Ising model on the Lieb lattice, with J₁, J₂, J₃′, J₃″ and h

The infinite Lieb lattice consists of the integer points (x, y) with no odd coordinate (type A) or one (type B), with metric R² = x² + y². Each site has a spin σ = ±1, and H = Σ J σᵢσⱼ − Σ h σᵢ, counting each pair once, with couplings labelled by symmetry class.

class | R² | example | pairs per site
1 | 1 | (0,0) to (1,0), A–B | 4/3
2 | 2 | (1,0) to (0,1), B–B | 4/3
3′ | 4 | (−1,0) to (1,0), B–B, a site at its midpoint | 2/3
3″ | 4 | (0,1) to (2,1), B–B, no site at its midpoint | 2/3

Bound the ground-state energy per site, E₀, for (J₁, J₂, J₃′, J₃″, h) = (4, 2, −1, 1, 2), (−8, 4, −2, 1, 1), (3, 1, 1, 1, 1), (5, 2, 3, −4, 6), (4, 2, 1, 3, 11) and (4, 1, 1, 2, 3).

With spatial averages M = ⟨σ⟩ and C = ⟨σᵢσⱼ⟩, the energy per site is E = (4/3)J₁C₁ + (4/3)J₂C₂ + (2/3)J₃′C₃′ + (2/3)J₃″C₃″ − (1/3)hM_A − (2/3)hM_B. An inequality that holds in every state of a small cluster can be averaged over all the cluster's symmetry images. That makes it a linear constraint on these moments in any configuration, periodic or not. Below, a, b, c, … are the values on a cluster's sites, in order, and brackets give the classes of their pairs. Each step adds a constraint that the last optimum violates, and minimizes E again. The steps were picked from a wider search, with the final certificate known.

For (4, 2, −1, 1, 2), E = −(2/3)M_A − (4/3)M_B + (16/3)C₁ + (8/3)C₂ − (2/3)C₃′ + (2/3)C₃″. Term by term, E ≥ −34/3 at the moments (M_A, M_B, C₁, C₂, C₃′, C₃″) = (1, 1, −1, −1, 1, −1).
On the pair a (0,0), b (1,0) [types AB; in class 1], L₁ = ⟨(1−a)(1−b)⟩ = 1 − M_A − M_B + C₁ ≥ 0. It was −2 at the last optimum; now linear programming gives E ≥ −10 at (−1, 1, −1, −1, 1, −1).
On (0,1), (2,1) [types BB; in class 3″], L₂ = ⟨(1−a)(1−b)⟩ = 1 − 2M_B + C₃″ ≥ 0. It was −2; now E ≥ −28/3 at (0, 0, −1, −1, 1, −1).
On the right triangle a (0,0), b (1,0), c (0,1) [types ABB; ab, ac in class 1; bc in 2], ⟨(a+b+c)²⟩ = 3 + 4C₁ + 2C₂ ≥ 1, as the sum is odd, so L₃ = 1 + 2C₁ + C₂ ≥ 0. It was −2; now E ≥ −14/3 at (1, 0, 0, −1, 1, −1).
On (1,0), (0,1), (2,1) [types BBB; ab, ac in 2; bc in 3″], (a+b+c)² ≥ 1 gives L₄ = 1 + 2C₂ + C₃″ ≥ 0. It was −2; now E ≥ −13/3 at (1/2, 0, −1/2, 0, 1, −1).
The certificate is E + 13/3 = (2/3)L₁ + (1/3)L₂ + (7/3)L₃ + (1/6)L₄ + (2/3)(1 − C₃′) + (1/6)(1 + C₃″), in which no term is negative. From above, a search of periodic cells suggests σ = −1 only at (0,0), (2,1), (1,2), (3,2), (2,3), with periods (4,0), (0,4) (12-site 2×2 cell). Per cell 12 of 16, 8 of 16, 0 of 8 and 8 of 8 pairs are antiparallel, which matches the optimum, so E₀ = −13/3.
Relative to the ordering energy (a uniformly random configuration’s energy minus this one’s), 13/3, the gap went 162%, 131%, 115%, 7.7%, 0, and dropping one constraint reopens it to 7.7% (L₁), 15% (L₂), 100% (L₃) or 7.7% (L₄). For general couplings the multipliers are h/3 on L₁, h/6 on L₂, (4J₁ − h)/6 on L₃, (8J₂ + h − 4J₁)/12 on L₄, −2J₃′/3 on (1 − C₃′) and (4J₁ − 8J₂ + 8J₃″ − 3h)/12 on (1 + C₃″). Varying J₃″ alone, the proof holds for J₃″ ≥ 3/4.

For (−8, 4, −2, 1, 1), E = −(1/3)M_A − (2/3)M_B − (32/3)C₁ + (16/3)C₂ − (4/3)C₃′ + (2/3)C₃″. With L₁ to L₄, E ≥ −53/3 at (1, 1, 1, −1, 1, 1).
On the sites of L₃, (b+c−a)² ≥ 1 gives L₅ = 1 − 2C₁ + C₂ ≥ 0. It was −2; now E ≥ −23/3 at (1, 0, 1, 1, 1, −1).
On the sites of L₁, L₆ = ⟨(1−a)(1+b)⟩ = 1 − M_A + M_B − C₁ ≥ 0. It was −1; now E ≥ −15/2 at (1/2, 0, 1/2, 0, 1, −1).
The certificate is E + 15/2 = (1/2)L₂ + (1/12)L₄ + (31/6)L₅ + (1/3)L₆ + (4/3)(1 − C₃′) + (1/12)(1 + C₃″). Take σ = −1 only at (0,0), (1,0), (3,0), (0,1), (0,3), with periods (4,0), (0,4) (12-site 2×2 cell). Per cell 4 of 16, 8 of 16, 0 of 8 and 8 of 8 pairs are antiparallel, which matches the optimum, so E₀ = −15/2.
Relative to the ordering energy, 15/2, the gap went 136%, 2.2%, 0, and dropping one constraint reopens it to 11% (L₂), 2.2% (L₄), 136% (L₅) or 2.2% (L₆). The simpler choice of σ = −1 only at (1,0), with periods (2,0), (0,4) (6-site cell) has moments (1, 1/2, 1/2, 0, 1, 0), so the certificate's nonzero terms are L₄ = 1 and 1 + C₃″ = 1, and it lies (1/12)·1 + (1/12)·1 = 1/6 above the lower bound.

For (3, 1, 1, 1, 1), E = −(1/3)M_A − (2/3)M_B + 4C₁ + (4/3)C₂ + (2/3)C₃′ + (2/3)C₃″. With L₁ to L₆, E ≥ −4 at (0, 0, −1, 1, −1, −1).
On (−1,0), (0,0), (1,0) [types BAB; ab, bc in 1; ac in 3′], (a+b+c)² ≥ 1 gives L₇ = 1 + 2C₁ + C₃′ ≥ 0. It was −2; now E ≥ −17/6 at (1/2, 0, −1/2, 0, 0, −1).
On the centred square a (0,−1), b (−1,0), c (0,0), d (1,0), e (0,1) [types BBABB; ac, bc, cd, ce in 1; ab, ad, be, de in 2; ae, bd in 3′], ⟨(a+b+2c+d+e−1)²⟩ = 9 − 4M_A − 8M_B + 16C₁ + 8C₂ + 4C₃′ ≥ 1, so L₈ = 2 − M_A − 2M_B + 4C₁ + 2C₂ + C₃′ ≥ 0. It was −1/2; now E ≥ −25/9 at (1/3, 0, −2/3, 1/3, 1/3, −1).
On the sites of L₄, (b+c−a)² ≥ 1 gives L₉ = 1 − 2C₂ + C₃″ ≥ 0. It was −2/3; now E ≥ −8/3 at (1, −1/2, −1/2, 0, 0, −1).
The certificate is E + 8/3 = L₃ + (1/3)L₇ + (1/3)L₈ + (1/6)L₉ + (1/2)(1 + C₃″). Take σ = −1 only at (0,0), (2,0), (0,1), (1,2), (3,2), (2,3), with periods (4,0), (0,4) (12-site 2×2 cell). Per cell 12 of 16, 8 of 16, 4 of 8 and 8 of 8 pairs are antiparallel, and the moments are (0, 0, −1/2, 0, 0, −1), so E₀ = −8/3.
Relative to the ordering energy, 8/3, the gap went 50%, 6.3%, 4.2%, 0, and dropping one constraint reopens it to 38% (L₃), 13% (L₇), 6.3% (L₈) or 4.2% (L₉). The simpler choice of σ = −1 on type A and σ = +1 on type B has moments (−1, 1, −1, 1, 1, 1), so the certificate's nonzero term is 1 + C₃″ = 2, and it lies (1/2)·2 = 1 above the lower bound.

For (5, 2, 3, −4, 6), E = −2M_A − 4M_B + (20/3)C₁ + (8/3)C₂ + 2C₃′ − (8/3)C₃″. With L₁ to L₉, E ≥ −22/3 at (0, 1, 0, 1/2, −1, 1).
On (−1,0), (1,0) [types BB; in class 3′], L₁₀ = ⟨(1−a)(1−b)⟩ = 1 − 2M_B + C₃′ ≥ 0. It was −2; now E ≥ −20/3 at (1, 0, 0, 0, −1, 1).
The certificate is E + 20/3 = (2/3)L₁ + (1/3)L₇ + (4/3)L₈ + (1/3)L₁₀ + (8/3)(1 − C₃″). Take σ = −1 on type A and σ = +1 on type B. Per cell 4 of 4, 0 of 4, 0 of 2 and 0 of 2 pairs are antiparallel, and the moments are (−1, 1, −1, 1, 1, 1), so E₀ = −20/3.
Relative to the ordering energy, 20/3, the gap went 10%, 0, and dropping one constraint reopens it to 10% (L₁), 6.7% (L₇), 40% (L₈) or 10% (L₁₀).

For (4, 2, 1, 3, 11), E = −(11/3)M_A − (22/3)M_B + (16/3)C₁ + (8/3)C₂ + (2/3)C₃′ + 2C₃″. With L₁ to L₁₀, E ≥ −179/27 at (1/3, 7/9, 1/9, −7/9, 1, 5/9).
On (1,0), (0,1) [types BB; in class 2], L₁₁ = ⟨(1−a)(1−b)⟩ = 1 − 2M_B + C₂ ≥ 0. It was −4/3; now E ≥ −175/27 at (7/9, 1/3, 1/9, −1/3, −1/3, −1/3).
On the square a (1,0), b (0,1), c (2,1), d (1,2) [types BBBB; ab, ac, bd, cd in 2; ad, bc in 3″], ⟨(a+b+c+d−1)²⟩ = 5 − 8M_B + 8C₂ + 4C₃″ ≥ 1, so L₁₂ = 1 − 2M_B + 2C₂ + C₃″ ≥ 0. It was −2/3; now E ≥ −19/3 at (1, 0, 0, 0, −1, −1).
The certificate is E + 19/3 = (28/9)L₁ + (11/9)L₂ + (5/9)L₄ + (5/9)L₈ + (1/9)L₁₀ + (2/9)L₁₂. Take σ = −1 only where x − y ≡ 1 mod 4 (6-site √2×√2 cell). Per cell 4 of 8, 4 of 8, 4 of 4 and 4 of 4 pairs are antiparallel, which matches the optimum, so E₀ = −19/3.
Relative to the ordering energy, 19/3, the gap went 4.7%, 2.3%, 0, and dropping one constraint reopens it to 32% (L₁), 1.2% (L₂), 2.6% (L₈) or 2.3% (L₁₂). Dropping just L₄ or L₁₀ costs nothing. As C₁ = −(1/3)L₁ + (1/3)L₂ − (1/6)L₄ + (1/3)L₈ − (1/3)L₁₀ − (1/6)L₁₂, any configuration within ε of E₀ has −3ε ≤ C₁ ≤ (3/5)ε.

For (4, 1, 1, 2, 3), E = −M_A − 2M_B + (16/3)C₁ + (4/3)C₂ + (2/3)C₃′ + (4/3)C₃″. With L₁ to L₁₂, E ≥ −25/6 at (1/2, 0, −1/2, 0, 1/2, −1).
The certificate is E + 25/6 = (1/3)L₁ + (1/6)L₂ + (7/6)L₃ + (2/3)L₈ + (7/12)L₉ + (7/12)(1 + C₃″). Take σ = −1 only at (0,0), (2,1), (1,2), (3,2), (0,3), with periods (4,0), (2,4) (12-site cell). Per cell 12 of 16, 8 of 16, 2 of 8 and 8 of 8 pairs are antiparallel, which matches the optimum, so E₀ = −25/6.
Relative to the ordering energy, 25/6, dropping one constraint reopens the gap to 4.0% (L₁), 20% (L₃), 8.0% (L₈) or 12% (L₉). Dropping just L₂ costs nothing. For general couplings the multipliers are (h − 2J₃′)/3 on L₁, (h − 2J₃′)/6 on L₂, (4J₁ − 6J₃′ − h)/6 on L₃, 2J₃′/3 on L₈, (4J₁ − 8J₂ + 2J₃′ − h)/12 on L₉ and (8J₂ + 2J₃′ + 8J₃″ − 4J₁ − h)/12 on (1 + C₃″). Varying h alone, the proof holds for 2 ≤ h ≤ 10. Below 2 the structure is beaten by σ = −1 only at (0,0), (2,0), (0,1), (1,2), (3,2), (2,3), with periods (4,0), (0,4) (12-site 2×2 cell), with moments (0, 0, −1/2, 0, 0, −1). Above 10 it is beaten by σ = −1 on type A and σ = +1 on type B, with moments (−1, 1, −1, 1, 1, 1).

The searches whose results were kept took 0.4 s.